The best order of 6 unequal screened charges in a linear harmonic trap

6 classical particles move on the x axis: 3 of kind A (charge q = 1, trap energy 0.5x² + 0.1x), 1 of kind B (charge q = 2, trap energy x² + 0.2x) and 2 of kind C (charge q = 4, trap energy 2x² − 0.8x). A pair at distance r adds qq′ exp(−r)/r. Find the order in the ground state, and enclose its energy E₀.

Bounds, including the cost of other orders, are rounded outwards (lower ones down, upper ones up), and the closest rival's energy down and its slack up. Percentages come from the printed bounds.

In a fixed order each pair energy is convex in x′ − x, so it lies above its tangent at trial positions, a constant force qq′ e⁻ʳ(1 + r)/r². The particles then decouple. With G the net force on one from the others and the linear term, minimizing kx²/2 − Gx, where k = q, gives E ≥ E_trial − Σ (kx − G)²/(2k) for that whole order. Take AABCCA at −2.54, −1.83, −1.07, 0.01, 1.3, 2.4. For each later particle, a row gives the distance, the pair energy and the force on that particle.
A₁ | 0.71, 0.6925, 1.668 | 1.47, 0.3128, 0.526 | 2.55, 0.1225, 0.171 | 3.84, 0.0224, 0.028 | 4.94, 0.0014, 0.002
A₂ | 0.76, 1.2307, 2.85 | 1.84, 0.3453, 0.533 | 3.13, 0.0559, 0.074 | 4.23, 0.0034, 0.004
B₃ | 1.08, 2.5155, 4.845 | 2.37, 0.3155, 0.449 | 3.47, 0.0179, 0.023
C₄ | 1.29, 3.4142, 6.061 | 2.39, 0.1534, 0.218
C₅ | 1.1, 1.2104, 2.311
particle | G | kx | slack
A₁ | −2.495 | −2.54 | 0.0010
A₂ | −1.893 | −1.83 | 0.0020
B₃ | −2.141 | −2.14 | 2.5×10⁻⁷
C₄ | 0.07 | 0.04 | 0.00011
C₅ | 5.101 | 5.2 | 0.0012
A₆ | 2.458 | 2.4 | 0.0017
The rows' pair energies sum to 1.1516 + 1.6353 + 2.8489 + 3.5676 + 1.2104, and the trap adds 10.8464. The minimum for AABCCA is therefore in [21.2541, 21.2603].

trial for AABCCA | lower | upper | gap/E₀
equal spacing 1 from −2.8, matched to the equilibrium | 9 | 23 | 66%
equilibrium rounded to 0.1 | 20.80 | 21.29 | 2.3%
equilibrium rounded to 0.01 | 21.2541 | 21.2603 | 0.029%
equilibrium rounded to 0.001 | 21.259679 | 21.259696 | 8.0×10⁻⁵%

The closest rival, AAABCC, taken at −2.63, −1.94, −1.36, −0.67, 0.38, 1.72, has the unbalanced forces 0.035, −0.078, 0.01, 0.068, −0.009, −0.056, so it can't go below its energy less its slack, 21.3033 − 0.0053 = 21.298. Certifying all 60 orders at their equilibria, in interval arithmetic, took 0.06 s. The table has the lowest 14 and the highest two.
rank | order | spacings | E, at least
1 | AABCCA | 0.70, 0.76, 1.08, 1.29, 1.11 | 21.259692
2 | AAABCC | 0.68, 0.58, 0.69, 1.05, 1.34 | 21.3029
3 | AABACC | 0.69, 0.74, 0.68, 0.87, 1.33 | 21.3400
4 | ABACCA | 0.89, 0.72, 0.90, 1.28, 1.11 | 21.393
5 | ABAACC | 0.87, 0.69, 0.53, 0.86, 1.33 | 21.550
6 | AABCAC | 0.70, 0.76, 1.07, 0.86, 0.92 | 21.639
7 | BAACCA | 0.77, 0.56, 0.88, 1.28, 1.11 | 21.756
8 | ABACAC | 0.88, 0.72, 0.89, 0.86, 0.92 | 21.778
9 | ABCCAA | 0.91, 1.14, 1.26, 0.95, 0.69 | 21.902
10 | ABCACA | 0.90, 1.13, 0.85, 0.88, 1.10 | 21.904
11 | BAAACC | 0.75, 0.53, 0.52, 0.85, 1.33 | 21.940
12 | AAACBC | 0.69, 0.60, 0.91, 1.01, 1.10 | 22.070
13 | BAACAC | 0.76, 0.56, 0.87, 0.86, 0.92 | 22.145
14 | BACCAA | 0.80, 0.94, 1.26, 0.94, 0.69 | 22.192
59 | CCAABA | 1.29, 0.79, 0.50, 0.66, 0.85 | 26.10
60 | CCAAAB | 1.29, 0.79, 0.49, 0.51, 0.72 | 26.52
The first equilibrium's energy is at most 21.259693. So 21.259692 ≤ E₀ ≤ 21.259693, and the ground state is AABCCA. Any other order costs at least 0.043 more, about 0.20% of E₀.